Quantum Max Cut on a graph with 9 vertices and 12 edges, with weights

On 9 qubits, hᵢⱼ = (1 − SWAPᵢⱼ)/2 projects on a singlet. Bound the top eigenvalue λ of Σ w hᵢⱼ over the 12 edges:
w = 3 on 1–9, 3–4, 6–7
w = 2 on 1–2, 3–6, 3–9, 4–5, 6–9, 7–8
w = 1 on 2–3, 5–6, 8–9

Bounds are rounded outwards (lower ones down, upper ones up). Percentages come from the printed bounds, and the share of λ that the matching achieves is rounded down.

Any state's score bounds λ from below. A maximum cut, {1,3,5,6,8} | {2,4,7,9}, misses 3–6, 5–6, and scores 21/2 as a product state. Singlets on the matching 1–9, 3–4, 6–7 leave 1/4 on the other edges, and score 9 + 15/4 = 12.75.

From above, a star of d edges has Σh ≤ (d+1)/2, so the positive parts of 2⟨h⟩ − 1 form a fractional matching. Its dual, yᵢ + yⱼ ≥ w with y = 2 on {1,4,7} and 1 on {3,6,9} (0 elsewhere), gives λ ≤ (24 + 9)/2 = 16.5.

Squares of Hermitian operators are nonnegative, and expand by h² = h and {hᵢⱼ, hᵢₖ} = (hᵢⱼ + hᵢₖ − hⱼₖ)/2. Images are under the 3 symmetries generated by (1 4 7)(2 5 8)(3 6 9).
  (3 − 2(h₁₂ + h₁₉))² = 9 − 6(h₁₂ + h₁₉) − 2h₂₉, weight 33, 3 images
  (6 − 3(h₁₉ + h₈₉) − 2(h₃₉ + h₆₉))² = 36 − 16.5(h₁₉ + h₈₉) − 12(h₃₉ + h₆₉) − 3(h₁₃ + h₁₆ + h₃₈ + h₆₈) − 4.5h₁₈ − 2h₃₆, weight 6, 3 images
  (3 − 2(h₃₆ + h₃₉ + h₆₉))² = 9 − 6(h₃₆ + h₃₉ + h₆₉), weight 7
The weighted sum is ≥ 0, with constant 3×33×9 + 3×6×36 + 7×9 = 1602. Dropping non-edges, each coefficient of −h should reach 99w:
  1–2, 4–5, 7–8: 33×6 = 198
  1–9, 3–4, 6–7: 33×6 + 6×16.5 = 297
  2–3, 5–6, 8–9: 6×16.5 = 99
  3–6, 3–9, 6–9: 6×2 + 2×6×12 + 7×6 = 198
So λ ≤ 1602/99 < 16.1819.

Diagonalization certifies 14.9109 ≤ λ ≤ 14.9110. Measured from the lower end, the stars are 11% off and these squares 8.5%. At level k of a hierarchy, a semidefinite program finds the best sum of squares of degree-k polynomials in Paulis or swaps:
  Pauli level 1 (12 moments): λ ≤ 21.0889, 41% off
  swap level 1 (138 moments): λ ≤ 15.3817, 3.2% off
  Pauli level 2 (138 moments, 0.1 s): λ ≤ 15.1830, 1.8% off
  swap level 1 plus products of two edges (351 moments, 0.3 s): λ ≤ 14.9240, 0.088% off

Uncertified ⟨h⟩ at swap level 1 (in brackets, one of several top eigenstates, symmetrized), for one edge of each symmetry class: 0.73 (0.68) on 1–2, 0.74 (0.77) on 1–9, 0.58 (0.47) on 2–3, 0.44 (0.41) on 3–6. The relaxation puts 12.335 on the 36 pairs within {1…9}, where a total spin ≥ 1/2 allows (9 − 1)(9 + 3)/8 = 12. That constraint alone gives 15.2491, closing 28% of the gap.

Total spin 9/2 scores 0. For each lower total spin S, the top eigenvalue, and its bound from swap level 1 with ⟨hS²⟩ = S(S+1)⟨h⟩ imposed:
  S = 7/2, irrep [8,1], dimension 9 − 1 = 8: x/2 ≈ 5.841, where x³ − 18x² + 81x − 84 = 0; bound 5.880
  S = 5/2, irrep [7,2], dimension 36 − 9 = 27: 10.191; bound 10.753
  S = 3/2, irrep [6,3], dimension 84 − 36 = 48: 13.890; bound 14.098
  S = 1/2, irrep [5,4], dimension 126 − 84 = 42: 14.911; bound 15.239
Only S = 1/2 has a bound reaching λ.

By the printed squares alone, the matching achieves 12.75/16.1819 ≥ 78.7% of λ.